Proving Temple's hypothesis for ¹Σ⁺, ³Σ⁺ and ³Π in BeH₃⁵⁺ (line with spacings R, 3R/2 and R, R = 1.25 bohr)

Two electrons move in the continuum around fixed nuclei: Be, H(1), H(2) and H(3) lie on a line in that order, with spacings R, 3R/2 and R, where R = 1.25. In atomic units Ĥ = h₁ + h₂ + 1/r₁₂, with h = −∇²/2 − 4/r_Be − 1/r_H(1) − 1/r_H(2) − 1/r_H(3). Energies omit the nuclear repulsion, 1/1.25 + 4/1.25 + 1/1.875 + 1/3.125 + 4/3.125 + 4/4.375 ≈ 7.048. The point group is C∞v, of whose rotations about the z axis only multiples of 45° are used to sort the states. In each of the sectors ¹Σ⁺ (totally symmetric), ³Σ⁺ and ³Π (transforming like x), the levels are E₀ ≤ E₁ ≤ …, with each multiplet counted once. How much repulsion must a bound on E₁ keep for Temple's inequality to bound E₀?

Bounds are rounded outwards (lower ones and ρ down, upper ones up). Gaps and widths come from the printed numbers, and the gaps are rounded up.

For a normalized ψ of K symmetrized correlated Gaussians, λ = ⟨Ĥ⟩ is an upper bound and r = (Ĥ − λ)ψ is the residual. If λ < ρ ≤ E₁, then (Ĥ − E₀)(Ĥ − ρ) ≥ 0, which gives Temple's E₀ ≥ λ − ‖r‖²/(ρ − λ). Even with half its kinetic energy, h is certified to stay above −19.8. So with T the electrons' kinetic energy and any s > 0, Ĥ + c ≥ (T + s)/2 for c = 39.6 + s/2. Dividing the product by Ĥ + c discounts the residual's short wavelengths, and gives the weighted bound E₀ ≥ λ − μ(ρ + c)/(ρ − λ) for a certified μ ≥ 2⟨r|(T + s)⁻¹|r⟩. Both norms are rounded up far enough to cover the rounding of λ.

The states of h below −1.47 are counted by the eigenvalues above 1 of its Birman–Schwinger kernel. Expanding that in 1540 Sturmians, with a bound on the rest, shows that eigenvalue number 19 is at most 0.978, so there are only 18: 8×σ + 4×π + δ. Gaussian orbitals |i⟩ approximate those, and 5×σ + δ + 2×π more, marked °, allow for correlation. Bounds on their residuals prove h ≥ Σ eᵢ|i⟩⟨i| − 1.47(1 − P), where P projects on all 29. These are the main ones used below, with their radius about the centre of charge, their mean inverse distance from each kind of centre (which shows where they sit) and their e:

orbital | √⟨r²⟩ | ⟨1/r_Be⟩ | ⟨1/r_H(1)⟩ | ⟨1/r_H(2)⟩ | ⟨1/r_H(3)⟩ | e
1σ | 1.31 | 4.00 | 0.81 | 0.32 | 0.23 | −9.360
2σ | 1.03 | 0.99 | 1.53 | 0.49 | 0.30 | −4.016
1π | 1.65 | 1.04 | 0.72 | 0.33 | 0.24 | −3.225
3σ | 2.21 | 0.82 | 0.55 | 0.60 | 0.40 | −2.971
4σ | 2.2 | 0.64 | 0.53 | 0.91 | 0.60 | −2.922
5σ | 2.4 | 0.55 | 0.66 | 0.63 | 0.77 | −2.208
2π | 2.1 | 0.52 | 0.59 | 0.49 | 0.34 | −2.137
3π | 3.1 | 0.49 | 0.44 | 0.28 | 0.23 | −1.703
4π | 3.0 | 0.40 | 0.40 | 0.47 | 0.43 | −1.592
9σ° | 1.8 | 1.77 | 0.72 | 0.40 | 0.34 | −1.107
5π° | 2.1 | 0.97 | 0.86 | 0.34 | 0.24 | −0.555
6π° | 1.8 | 1.86 | 0.71 | 0.32 | 0.24 | −0.469
13σ° | 1.6 | 3.38 | 1.28 | 0.39 | 0.26 | 0.846

Without repulsion a configuration has its bare energy, the sum of its e. A state with an electron outside P is only known to lie above −9.360 − 1.47 = −10.830, a ceiling on every bound from these orbitals. Bazley's projection restores part of the repulsion: by Cauchy–Schwarz, 1/r₁₂ is at least the operator that is (Q r₁₂ Q)⁻¹ on a set Q of configurations and 0 elsewhere, so that replacement lowers every level. A bound is set either by an eigenvalue of the matrix inside Q or by something left outside. Q starts from the lowest two configurations. Each later step adds the lowest one outside if that holds the bound down, and otherwise the one that gains most at that step. The first few give a certificate: with their bare energies D on a diagonal and a rounded matrix M ≥ Q r₁₂ Q, completing squares in D + M⁻¹ − x leaves as many negative ones as there are eigenvalues below x. That is done with the exact M⁻¹ and shown rounded, without terms under 0.0005, and rounding M and x can leave it a little below the table's row for the same configurations. The conclusions use each table's last row, and not these short certificates. Each table also shows how far below λ the two bounds on E₀ fall with that ρ, rounded up.

¹Σ⁺ has 13·14/2 (σ⊗σ) + 6·7/2 (π⊗π) + 2·3/2 (δ⊗δ) = 115 configurations. With K = 128 (9.7 s), λ = −16.3719229, ‖r‖² = 1.23, s = 10, c = 44.6 and μ = 1.81×10⁻⁶.

added to Q | its bare energy | ρ set by | ρ | ρ − λ | Temple gap | weighted gap
nothing |  | 1σ 2σ | −13.376 | 2.9959229 | 0.411 | 0.0000189
(1σ)² | −9.360 − 9.360 = −18.720 | 1σ 2σ | −13.376 | 2.9959229 | 0.411 | 0.0000189
1σ 2σ | −9.360 − 4.016 = −13.376 | Q's matrix | −12.617 | 3.7549229 | 0.328 | 0.0000155
1σ 9σ° | −9.360 − 1.107 = −10.467 | Q's matrix | −12.604 | 3.7679229 | 0.327 | 0.0000154
1σ 5σ | −9.360 − 2.208 = −11.568 | Q's matrix | −12.593 | 3.7789229 | 0.326 | 0.0000154
1σ 4σ | −9.360 − 2.922 = −12.282 | Q's matrix | −12.581 | 3.7909229 | 0.325 | 0.0000153
1σ 13σ° | −9.360 + 0.846 = −8.514 | Q's matrix | −12.571 | 3.8009229 | 0.324 | 0.0000153
all 115 |  | Q's matrix | −12.518 | 3.8539229 | 0.320 | 0.0000151

Dropping the repulsion already gives ρ > λ. For the first three, with x = −12.606:

rows of M | rows of M⁻¹, to four decimals | diagonal of D + M⁻¹ − x
0.549  −0.103  −0.070 | 1.8650  0.1577  0.1089 | −4.2490
−0.103  1.346  −0.185 | 0.1577  0.7694  0.1046 | −0.0006
−0.070  −0.185  1.466 | 0.1089  0.1046  0.7005 | 2.8395

The quadratic form is about −4.249(v₁ − 0.037v₂ − 0.026v₃)² + 2.842(v₃ + 0.038v₂)² + 0.0011v₂². Outside Q nothing is below 1σ 3σ at −12.331, so E₁ ≥ −12.606, against the table's −12.604.

³Σ⁺ has 13·12/2 (σ⊗σ) + 6·5/2 (π⊗π) + 2·1/2 (δ⊗δ) = 94 configurations. With K = 256 (34 s), λ = −12.580762, ‖r‖² = 1.11, s = 10, c = 44.6 and μ = 7.99×10⁻⁶.

added to Q | its bare energy | ρ set by | ρ | ρ − λ | Temple gap | weighted gap
nothing |  | 1σ 3σ | −12.331 | 0.249762 | 4.45 | 0.001033
1σ 2σ | −9.360 − 4.016 = −13.376 | 1σ 3σ | −12.331 | 0.249762 | 4.45 | 0.001033
1σ 3σ | −9.360 − 2.971 = −12.331 | 1σ 4σ | −12.282 | 0.298762 | 3.72 | 0.000865
1σ 4σ | −9.360 − 2.922 = −12.282 | Q's matrix | −11.963 | 0.617762 | 1.80 | 0.000423
1σ 5σ | −9.360 − 2.208 = −11.568 | Q's matrix | −11.945 | 0.635762 | 1.75 | 0.000411
1σ 9σ° | −9.360 − 1.107 = −10.467 | Q's matrix | −11.941 | 0.639762 | 1.74 | 0.000408
1σ 13σ° | −9.360 + 0.846 = −8.514 | Q's matrix | −11.940 | 0.640762 | 1.74 | 0.000408
all 94 |  | Q's matrix | −11.931 | 0.649762 | 1.71 | 0.000402

Dropping the repulsion already gives ρ > λ. For the first three, with x = −11.963:

rows of M | rows of M⁻¹, to four decimals | diagonal of D + M⁻¹ − x
1.400  −0.270  0.233 | 0.7372  0.0841  −0.0400 | −0.6758
−0.270  1.981  −0.810 | 0.0841  0.5884  0.1765 | 0.2204
0.233  −0.810  2.589 | −0.0400  0.1765  0.4451 | 0.1261

The quadratic form is about −0.676(v₁ − 0.124v₂ + 0.059v₃)² + 0.231(v₂ + 0.743v₃)² + 0.0010v₃². Outside Q nothing is below 1σ 5σ at −11.568, so E₁ ≥ −11.963.

³Π has 13·6 (σ⊗π) + 6·2 (π⊗δ) = 90 configurations. With K = 256 (59 s), λ = −11.713264, ‖r‖² = 1.24, s = 10, c = 44.6 and μ = 1.25×10⁻⁵. This ψ also reaches ³Φ, which Bazley's bound puts above −10.830.

added to Q | its bare energy | ρ set by | ρ | ρ − λ | Temple gap | weighted gap
nothing |  | 1σ 2π | −11.497 | 0.216264 | 5.74 | 0.001914
1σ 1π | −9.360 − 3.225 = −12.585 | 1σ 2π | −11.497 | 0.216264 | 5.74 | 0.001914
1σ 2π | −9.360 − 2.137 = −11.497 | Q's matrix | −11.069 | 0.644264 | 1.93 | 0.000651
1σ 6π° | −9.360 − 0.469 = −9.829 | 1σ 3π | −11.063 | 0.650264 | 1.91 | 0.000645
1σ 3π | −9.360 − 1.703 = −11.063 | Q's matrix | −11.057 | 0.656264 | 1.89 | 0.000639
1σ 4π | −9.360 − 1.592 = −10.952 | Q's matrix | −11.048 | 0.665264 | 1.87 | 0.000631
1σ 5π° | −9.360 − 0.555 = −9.915 | Q's matrix | −11.047 | 0.666264 | 1.87 | 0.000630
all 90 |  | Q's matrix | −11.041 | 0.672264 | 1.85 | 0.000624

Dropping the repulsion already gives ρ > λ. For the first three, with x = −11.057:

rows of M | rows of M⁻¹, to four decimals | diagonal of D + M⁻¹ − x
1.289  −0.259  −0.162 | 0.8131  0.1028  0.1323 | −0.7149
−0.259  2.443  −0.306 | 0.1028  0.4355  0.1216 | −0.0045
−0.162  −0.306  1.233 | 0.1323  0.1216  0.8586 | 2.0866

The quadratic form is about 2.087(v₃ + 0.063v₁ + 0.058v₂)² − 0.723(v₁ − 0.131v₂)² + 0.0009v₂². Outside Q nothing is below 1σ 3π at −11.063, so E₁ ≥ −11.063.

Below, E₀ is enclosed by λ and the smallest gap. Separate Ritz calculations bound E₁ from above. The width of E₀'s enclosure is given relative to the ionization energy (the ion's ground energy, from a separate trial function, less this level's upper bound: −9.355 + 16.371 = 7.016 for ¹Σ⁺, −9.355 + 12.580 = 3.225 for ³Σ⁺, −9.355 + 11.713 = 2.358 for ³Π).

sector | leading configurations of E₀ → E₁ (uncertified) | E₀ | width | E₁ | E₁ − E₀
¹Σ⁺ | (1σ)² (98%) → 1σ 2σ (90%) | [−16.3719380, −16.3719229] | 0.00022% | [−12.518, −12.476] | [3.853, 3.896]
³Σ⁺ | 1σ 2σ (95%) → 1σ 4σ (62%) | [−12.581164, −12.580762] | 0.012% | [−11.931, −11.914] | [0.649, 0.668]
³Π | 1σ 1π (94%) → 1σ 2π (87%) | [−11.713888, −11.713264] | 0.026% | [−11.041, −11.017] | [0.672, 0.697]

The second Ritz value of ψ's Gaussians, −12.417 in ¹Σ⁺, is above E₁ and would be a false ρ. The lowest triplet is ³Σ⁺, as the same methods give ³Π ≥ −11.713888 and at least −10.830 in every other sector.